A two-electron GaSb quantum dot in a magnetic field

Two electrons move in a continuous plane with ħω₀ = 5 meV of parabolic confinement and a perpendicular field of 2 T. GaSb is modelled by one band with m* = 0.041, dielectric constant 15.7 and |g*| = 9, taking 1 hartree = 27211.4 meV and μ_B = 0.057884 meV/T as exact. Is the ground state a singlet or a triplet?

Bounds on ε, on energies and on the fields at which levels change order are rounded outwards (lower ones down, upper ones up). Percentages come from the printed bounds.

In meV, ½ħω_c = 0.057884 × 2/0.041 = 2.8236, ħω = √(5² + 2.8236²) = 5.7422, and the effective hartree is 27211.4 × 0.041/15.7² = 4.5262. So the relative motion is p² + r²/4 + λ/r with λ = √(4.5262/5.7422) = 0.88783. If λ/r raises its lowest level of angular momentum m by ε, the energy is 5.7422(2 + m + ε) − 2.8236m, less 9 × 0.057884 × 2 = 1.042 for the triplets of odd m. Only m ≥ 0 can win.

In the free state, Bazley gives ε ≥ min(λ/⟨r⟩, 2), and first order ε ≤ λ⟨r⟩/(2m + 1). The tangent 1/r ≥ 3/2a − r²/2a³ leaves an oscillator.
m | ⟨r⟩ | Bazley | a | tangent | first order
0 | √(π/2) | 0.708 | 1.6 | 0.8323 + 1(√0.5665 − 1), so 0.584 | 1.113
1 | (3/2)√(π/2) | 0.472 | 2.1 | 0.6342 + 2(√0.8083 − 1), so 0.432 | 0.557
2 | (15/8)√(π/2) | 0.377 | 2.5 | 0.5327 + 3(√0.8864 − 1), so 0.357 | 0.418

Now let f be that state times n powers of r. Rayleigh–Ritz gives upper bounds, and the inner projection λ/r ≥ λ|g⟩⟨g|r|g⟩⁻¹⟨g|, on the functions g = (free Hamiltonian − energy)f, gives lower ones.
m | at λ = 0 | simple bounds | n = 8
0 | 11.484 | [15.549, 17.876] | [16.68987, 16.68988]
1 | 13.361 | [16.071, 16.560] | [16.41805, 16.41806]
2 | 17.322 | [19.486, 19.722] | [19.66895, 19.66896]
The tangent at a = 2.9 puts m = 3 above 20.983 even with the Zeeman term, and rises by about 2.7 for each further m. So the ground state is the m = 1 triplet, with the m = 0 singlet 0.27181 to 0.27183 meV higher. Of the listed m, the simple bounds would leave m = 0 and 1 open.

The first five m have these energies at other fields, where a higher m may lie lower.
B (T) | ħω | λ | m = 0 | m = 1 | m = 2 | m = 3 | m = 4
0 | √(25 + 0²) = 5.000 | 0.9514 | [14.799, 14.800] | [17.844, 17.845] | [22.187, 22.188] | [26.838, 26.839] | [31.615, 31.616]
0.5 | √(25 + 0.70590²) = 5.0496 | 0.9468 | [14.926, 14.927] | [17.041, 17.042] | [20.984, 20.985] | [24.717, 24.718] | [29.097, 29.098]
1 | √(25 + 1.4118²) = 5.1955 | 0.9334 | [15.300, 15.301] | [16.555, 16.556] | [20.188, 20.189] | [23.095, 23.096] | [27.172, 27.173]
3 | √(25 + 4.2354²) = 6.5528 | 0.8311 | [18.727, 18.728] | [17.134, 17.135] | [20.251, 20.252] | [20.603, 20.604] | [24.226, 24.227]
4 | √(25 + 5.6472²) = 7.5426 | 0.7747 | [21.184, 21.185] | [18.419, 18.420] | [21.573, 21.574] | [20.951, 20.952] | [24.654, 24.655]
6 | √(25 + 8.4708²) = 9.8364 | 0.6783 | [26.775, 26.776] | [21.953, 21.954] | [25.490, 25.491] | [23.232, 23.233] | [27.407, 27.408]

These selected pairs of levels provably change order:
m | n | between (T) | width/upper end | time
0 and 1 | 2 | 1.8057 and 1.8123 | 0.36% | 0.32 s
0 and 1 | 3 | 1.81020 and 1.81049 | 0.016% | 0.28 s
0 and 1 | 4 | 1.81039 and 1.81042 | 0.0017% | 0.28 s
1 and 3 | 8 | 9.60890 and 9.60891 | 0.00010% | 0.34 s